Weighted Anderson clusters for the spin-1 Heisenberg dimer–plaquette chain

Each cell n ∈ ℤ has spins aₙ, bₙ, cₙ and dₙ of length 1 (ħ = 1), and

H = Σₙ [aₙ·bₙ + aₙ·cₙ + bₙ·dₙ + cₙ·dₙ + 0.5 bₙ·cₙ + 0.25 dₙ·aₙ₊₁].

Bound the ground-state energy per cell, e, by sharing each coupling among its copies in a finite cluster, equally and then optimally.

Gaps come from the printed, rounded bounds.

If the translates of K add up to H, then e is at least K's lowest level. All bounds are verified and rounded outwards. On the consecutive sites a₁, b₁, c₁, d₁, a₂, b₂ (written a₁…b₂), equal shares give

K = (1/2) (a₁·b₁ + a₂·b₂ + b₁·c₁) + a₁·c₁ + b₁·d₁ + c₁·d₁ + (1/4) d₁·a₂.

The lowest sectors of K begin at −5.845 for total spin 0 (15 multiplets), −5.387 for 1 (36), −4.585 for 2 (40) and −3.524 for 3 (29). So e ≥ −5.845.

The lowest multiplet has ⟨a₁·b₁⟩ = −1.30 and ⟨a₂·b₂⟩ = −1.96. To first order, moving part of a positive coupling to a copy with a higher mean raises the level. Optimizing and rounding gives

K = a₁·b₁ + a₁·c₁ + b₁·d₁ + c₁·d₁ + 0.5 b₁·c₁ + 0.25 d₁·a₂.

The lowest sectors of K begin at −5.572 for total spin 0, −5.572 for 1, −5.572 for 2 and −4.473 for 3. So e ≥ −5.572. These shares leave b₂ out altogether.

Matrix-product states of bond dimension χ give e ≤ −4.697 (χ = 2), −5.427 (χ = 4), −5.507 (χ = 8) and −5.5332 (χ = 16 to 48). For 10 of the 14 clusters tried, picked by their results, the table has the lower bound with equal shares, that level's total spin, and the bound with optimized shares. A gap is the distance to −5.5332 as a fraction of |e| ≈ 5.5332.

cluster | spins | states | equal shares | total spin | gap | optimized | gap | time
a₁…a₂ | 5 | 243 | −5.572 | 1 | 0.70% | −5.572 | 0.70% | 0.02 s
a₁…b₂ | 6 | 729 | −5.845 | 0 | 5.6% | −5.572 | 0.70% | 0.04 s
b₁…c₂ | 6 | 729 | −5.646 | 0 | 2.0% | −5.646 | 2.0% | 0.02 s
c₁…d₂ | 6 | 729 | −5.845 | 0 | 5.6% | −5.572 | 0.70% | 0.04 s
d₁…a₃ | 6 | 729 | −5.550 | 2 | 0.30% | −5.550 | 0.30% | 0.02 s
a₁…c₂ | 7 | 2187 | −5.553 | 0 | 0.36% | −5.550 | 0.30% | 0.05 s
c₁…a₃ | 7 | 2187 | −5.829 | 1 | 5.3% | −5.550 | 0.30% | 0.1 s
b₁…a₃ | 8 | 6561 | −5.566 | 0 | 0.59% | −5.550 | 0.30% | 0.2 s
a₁…a₃ | 9 | 19683 | −5.553 | 1 | 0.36% | −5.5372 | 0.072% | 0.9 s
d₁…d₃ | 9 | 19683 | −5.553 | 1 | 0.36% | −5.5372 | 0.072% | 0.9 s

So −5.5372 ≤ e ≤ −5.5332. The lower bound comes from the row d₁…d₃, whose shares are listed below. The cluster b₁…c₂, which cuts a₁·b₁, a₁·c₁ on the left and b₂·d₂, c₂·d₂ on the right, leaves an optimized gap of 0.1128, which is 6.7 times the 0.0168 of d₁…a₃, which cuts b₁·d₁, c₁·d₁ on the left and a₃·b₃, a₃·c₃ on the right. On c₁…a₃ optimizing gains 0.279. With the rest kept equal, reweighting cₙ·dₙ alone recovers over 99.9% of the unrounded gain; dₙ·aₙ₊₁ alone, 1% (separate gains need not add up).

On d₁…d₃, the rounded shares below, listed from left to right, prove e ≥ −5.5372. At the optimum, some state of the lowest level gives all copies of a term one mean. The means are uncertified.

term | copies' means at equal shares | new shares | common mean at the optimum | trial state
aₙ·bₙ | −1.47, −1.49 | 0.69, 0.31 | −1.489 | −1.492
aₙ·cₙ | −1.47, −1.49 | 0.69, 0.31 | −1.489 | −1.492
bₙ·dₙ | −1.49, −1.50 | 0.94, 0.06 | −1.491 | −1.492
cₙ·dₙ | −1.49, −1.50 | 0.94, 0.06 | −1.491 | −1.492
bₙ·cₙ | 1.00, 1.00 | 0.6, −0.1 | 1.000 | 1.000
dₙ·aₙ₊₁ | −0.57, −0.27 | 0.09, 0.16 | −0.309 | −0.269

With coupling J on dₙ·aₙ₊₁, the cluster a₁…b₂ has these rounded best shares. The upper bounds use χ ≤ 16.

J | equal-share bound | shares of aₙ·bₙ | e ≥ | e ≤
0.125 | −5.806 | 1, 0 | −5.5180 | −5.5081
0.375 | −5.910 | 1, 0 | −5.659 | −5.575
0.5 | −5.997 | 1, 0 | −5.771 | −5.634
0.75 | −6.226 | 1, 0 | −6.048 | −5.799